A moment hierarchy for spins 1 on a polyhedron of 20 triangles and 5 quadrilaterals

All 17 sites have spin s = 1. H = Σ J Sᵢ·Sⱼ over 40 bonds:
J = 1 on the path 1–2–…–17, 1–4, 1–5, 2–6, 2–8, 2–10, 3–11, 4–11, 4–12, 4–17, 5–7, 5–16, 5–17, 7–9, 7–14, 7–16, 9–11, 9–13, 9–14, 11–13, 12–15, 12–17, 13–15, 14–16, 15–17
It has 1.3×10⁸ states and 10 site symmetries. Enclose its ground-state energy E₀.

Bounds are rounded outwards (lower ones down, upper ones up). Gaps and percentages come from the printed bounds.

Luttinger–Tisza. As a matrix, J + diag(μ) ⪰ 0 for μ = 2.44 on {1,3,6,8,10}, 4.92 on {2}, 2.48 on {4,5,7,9,11}, 2.17 on {12,13,14,16,17} and 2.88 on {15}. Then H + ½Σ μSᵢ² is a sum of squares, and E₀ ≥ −½Σ μ s(s+1) = −½(5×2.44×2 + 4.92×2 + 5×2.48×2 + 5×2.17×2 + 2.88×2) ≥ −43.250. With s² instead, unentangled states have ⟨H⟩ ≥ −21.625.

Or split H into solvable pieces and their symmetry images, and add up the minima. S(A) sums the spins on the sites A:
  S₂·S(1,3,6,8,10) ≥ −1×(5 + 1) = −6
  S₁₅·S(12,13,14,16,17) ≥ −1×(5 + 1) = −6
  0.5 S(1,4,5)² ≥ 0; likewise S(3,4,11)², S(5,6,7)², S(7,8,9)² and S(9,10,11)²
  0.5 S(4,12,17)² ≥ 0; likewise S(5,16,17)², S(7,14,16)², S(9,13,14)² and S(11,12,13)²
Subtract the squares' s(s+1) terms, 15×2 = 30. So E₀ ≥ −6 − 6 − 30 = −42. Luttinger–Tisza's optimum would make S₂·S(1,3,6,8,10) ≈ −9.8, below its minimum.

Singlets on 1–4, 2–10, 3–11, 5–16, 7–14, 8–9, 12–17, 13–15 give E₀ ≤ −8×2 = −16.

Matrix-product states of spin 2 keeping 10, 30, 100 and 300 multiplets (19 s) certify E₀ ≤ −26.878, −27.631, −27.959 and −28.027. From below, minimize ⟨H⟩ over moments that obey ⟨O†O⟩ ≥ 0 for O in a growing span of operators, and two commutator conditions that any ground state meets. Quadratics are Sᵢ·Sⱼ, Sᵢ×Sⱼ and the symmetric traceless tensors SᵢᵃSⱼᵇ (also with i = j). Gaps are relative to the best trial energy, −28.027:
  the identity and the 17 spins, which is Luttinger–Tisza with the best μ (22 moments, <0.1 s): E₀ ≥ −43.150, gap 54%
  + quadratics on the 40 bonds (321 moments, 0.1 s): E₀ ≥ −30.523, gap 8.9%
  + quadratics on 105 pairs within distance 2 (998 moments, 1 s): E₀ ≥ −29.671, gap 5.9%
  + quadratics on all 136 pairs (1052 moments, 2 s): E₀ ≥ −29.495, gap 5.2%
  + ⟨[H, Sᵢ·Sⱼ×Sₖ]⟩ = 0 (1052 moments, 2 s): E₀ ≥ −29.473, gap 5.2%
  + ⟨[O†, [H, O]]⟩ ≥ 0 (1052 moments, 9 s): E₀ ≥ −29.329, gap 4.6%
So −1.7253 ≤ E₀/17 ≤ −1.6486. Entanglement gains at least −21.625 + 28.027 = 6.402, and the enclosure's width, 1.302, is 20% of that.

The quadratics gain 13.655 in reaching −29.495. That bound falls to −31.058 (11% of the gain lost) without Sᵢ·Sⱼ, falls to −36.115 (48% of the gain lost) without Sᵢ×Sⱼ and barely changes without the tensors.

Uncertified mean ⟨Sᵢ·Sⱼ⟩ in the last relaxation (trial state in brackets), for 51 of the 136 pairs:
  distance 1: −1.120 (−1.118) on 5 pairs like 1–2, −1.050 (−1.067) on 10 pairs like 1–4, 0.113 (0.318) on 5 pairs like 4–5, −0.783 (−0.856) on 10 pairs like 4–12, −0.485 (−0.176) on 5 pairs like 12–13, −0.708 (−0.782) on 5 pairs like 12–15
  distance 2: 0.843 (0.861) on 5 pairs like 1–3
  distance 3: −0.610 (−0.630) on 5 pairs like 1–9
  distance 4: 0.768 (0.770) on 2–15
The pieces' gap of 50% arises as the trial state's unrounded correlations give S₂·S(1,3,6,8,10) ≈ −5.59 against −6, S₁₅·S(12,13,14,16,17) ≈ −3.9 against −6, 0.5 S(1,4,5)² ≈ 1.2 against 0 and 0.5 S(4,12,17)² ≈ 1.1 against 0.

With ⟨H⟩ at most the trial energy, quadratics and commutators certify that in any ground state ⟨Sᵢ·Sⱼ⟩, averaged over the 5 pairs like 4–5, is in [−0.796, 0.817], which leaves its sign open. Likewise S(S+1) ≤ 17.3, so the total spin is at most 3.